Lattice gas on a chain with the infinite-range repulsion 36/r²

Each site of an infinite chain holds at most one classical particle, and every pair at distance r costs V(r) = 36/r². Bound the least energy per site, E₀, over all configurations of density θ = 3/13, 3/8, 5/11, 7/15 or 2/3.

Bounds, including those on the terms of a sum, are rounded outwards (lower ones down, upper ones up). Values marked “about” are rounded to the nearest, and percentages come from the printed numbers.

Number the particles along the chain. The distance from one to its k-th successor is an integer with mean k/θ. If a potential U is convex, Jensen's inequality says that it costs least when that distance takes only the two nearest integers. Summing over k gives Hubbard's lower bound. Here V is convex, with second differences 22, 13/4, 47/50, …, so take U = V.

At θ = 3/13, k = 1 to 3 cost at least (2U(4) + U(5))/3 = 1.98, (U(8) + 2U(9))/3 ≥ 0.48379 and U(13) ≥ 0.21301 per particle. Each further 3 in k adds 13 to the distances, and all those terms add at least 0.54456. The sum, times θ, gives E₀ ≥ 0.74339. Particles at ⌊k/θ⌋ repeat 1000100010000 and have just these distances, so they are a ground state, and the same series, rounded up, gives E₀ ≤ 0.74340. Allowing real distances k/θ would give about 0.72775, which is 2.1% below that, and keeping only k = 1 would give 0.45692, or 39% below. The bound has a kink in θ wherever k/θ is an integer r, so the chemical potential jumps by Σ r[V(r−1) − 2V(r) + V(r+1)], here over r = 13, 26, …, which is about 0.119.

At θ = 3/8, k = 1 to 3 cost at least (U(2) + 2U(3))/3 ≥ 5.66666, (2U(5) + U(6))/3 ≥ 1.29333 and U(8) = 0.5625 per particle. Each further 3 in k adds 8 to the distances, and all those terms add at least 1.43998. The sum, times θ, gives E₀ ≥ 3.3609. Particles at ⌊k/θ⌋ repeat 10100100 and have just these distances, so they are a ground state, and the same series, rounded up, gives E₀ ≤ 3.3610. Allowing real distances k/θ would give about 3.1228, which is 7.1% below that, and keeping only k = 1 would give 2.1249, or 37% below. The jump in chemical potential is a sum over r = 8, 16, …, which is about 0.519.

At θ = 5/11, k = 1 to 5 cost at least (4U(2) + U(3))/5 = 8, (3U(4) + 2U(5))/5 = 1.926, (2U(6) + 3U(7))/5 ≥ 0.84081, (U(8) + 4U(9))/5 ≥ 0.46805 and U(11) ≥ 0.29752 per particle. Each further 5 in k adds 11 to the distances, and all those terms add at least 1.35029. The sum, times θ, gives E₀ ≥ 5.8557. Particles at ⌊k/θ⌋ repeat 10101010100 and have just these distances, so they are a ground state, and the same series, rounded up, gives E₀ ≤ 5.8558. Allowing real distances k/θ would give about 5.5614, which is 5.0% below that, and keeping only k = 1 would give 3.6363, or 38% below. The jump in chemical potential is a sum over r = 11, 22, …, which is about 0.197.

At θ = 7/15, k = 1 to 7 cost at least (6U(2) + U(3))/7 ≥ 8.28571, (5U(4) + 2U(5))/7 ≥ 2.01857, (4U(6) + 3U(7))/7 ≥ 0.88629, (3U(8) + 4U(9))/7 ≥ 0.49503, (2U(10) + 5U(11))/7 ≥ 0.31537, (U(12) + 6U(13))/7 ≥ 0.21830 and U(15) = 0.16 per particle. Each further 7 in k adds 15 to the distances, and all those terms add at least 1.04447. The sum, times θ, gives E₀ ≥ 6.2644. Particles at ⌊k/θ⌋ repeat 101010101010100 and have just these distances, so they are a ground state, and the same series, rounded up, gives E₀ ≤ 6.2645. Allowing real distances k/θ would give about 6.0183, which is 3.9% below that, and keeping only k = 1 would give 3.8666, or 38% below. The jump in chemical potential is a sum over r = 15, 30, …, which is about 0.0774.

At θ = 2/3, k = 1 to 2 cost at least (U(1) + U(2))/2 = 22.5 and U(3) = 4 per particle. Each further 2 in k adds 3 to the distances, and all those terms add at least 6.398. The sum, times θ, gives E₀ ≥ 21.932. Particles at ⌊k/θ⌋ repeat 110 and have just these distances, so they are a ground state, and the same series, rounded up, gives E₀ ≤ 21.933. Allowing real distances k/θ would give about 17.546, which is 20% below that, and keeping only k = 1 would give 15.000, or 32% below. The jump in chemical potential is a sum over r = 3, 6, …, which is about 11.4.